The quadrupole polarizability of a harmonic well with a repulsive 1/r² core, in three dimensions

One particle moves in the 3D continuum with H = −½∇² + V and V = 1/r² + r²/2. The positive function ψ = r exp(−r²/2) solves Hψ = Eψ with E = 5/2, and so is the ground state. For W = r² P₂(cos θ), bound α = 2⟨Wψ|(H − E)⁻¹|Wψ⟩/⟨ψ|ψ⟩ from both sides, using only averages in ψ. Bounds are rounded outwards. Widths are taken from the printed bounds; other table entries, intermediate steps and diagnostics use unrounded values.

As an exception, percentages come from the printed numbers.

The density ψ² has ⟨r²⟩ = 5/2, ⟨r⁴⟩ = 35/4 and ⟨r⁶⟩ = 315/8. With u = rψ′/ψ, ⟨u²r²⟩ = 195/8, ⟨u²r⁴⟩ = 2345/16 and ⟨u²r⁶⟩ = 32445/32, and by parts ⟨2urᵏ⟩ = −(k + 3)⟨rᵏ⟩. The angular factor Y = P₂(cos θ) has mean square 1/5, and −r²∇²Y = 6Y.

For a trial response Fψ, the energy above E is ½⟨|∇F|²⟩, so Hylleraas's principle reads α ≥ ⟨4FW − |∇F|²⟩. With F = f(r)Y this is (1/5)⟨4fr² − f′² − 6f²/r²⟩. The best multiple of r² gives Kirkwood's α ≥ (1/5)×(35/2)²/25 = 49/20 = 2.45. Adding r⁴ gives the matrix [25, 245/2; 245/2, 3465/4] and source v = (35/2, 315/4), so f = 63r²/76 − r⁴/38 and α ≥ (1/5)×(945/76) = 189/76 ≈ 2.4868.

From above, take any flow J that carries the induced charge, −∇·(ψ²J) = 2ψ²W. Then ⟨4FW − |∇F|²⟩ = ⟨|J|² − |J − ∇F|²⟩, so α ≤ ⟨|J|²⟩ (Thomson's principle), with no need for a gap. For J = aY r̂ + br∇Y, any a(r) fixes 6b = 2r³ + ra′ + (2 + 2u)a, and α ≤ (1/5)⟨a² + 6b²⟩. A purely angular flow gives α ≤ (2/15)⟨r⁶⟩ = 21/4 = 5.25. For a = cr, the bound is (1/30)[315/2 − 2×70c + Bc²], with B = 4×(195/8) − 15×(5/2) = 60. At c = 7/6 it is α ≤ 91/36 ≈ 2.528. Two terms have B = [60, 280; 280, 3465/2] and the source 4v, so a = 189r/146 − 2r³/73 and α ≤ 735/292 ≈ 2.5172.

With n terms on each side (powers 2, 4, 6, 8, … in f, and one lower in a):
n | ms | α ≥ | α ≤ | width/α
1 | 0.8 | 2.450 | 2.528 | 3.1%
2 | 2 | 2.486 | 2.518 | 1.3%
3 | 4 | 2.498 | 2.514 | 0.64%
4 | 6 | 2.5036 | 2.5122 | 0.34%
6 | 15 | 2.5074 | 2.5111 | 0.15%
8 | 28 | 2.5087 | 2.5106 | 0.076%
12 | 66 | 2.50965 | 2.51033 | 0.027%

Before rounding, the width is exactly ⟨|J − ∇F|²⟩. Kirkwood's value, 49/20, is 2.4% too low. Read backwards with the last row, Unsöld's α ≤ 2⟨W²⟩/Δ limits the gap Δ from E to this channel's spectrum to at most 1.395.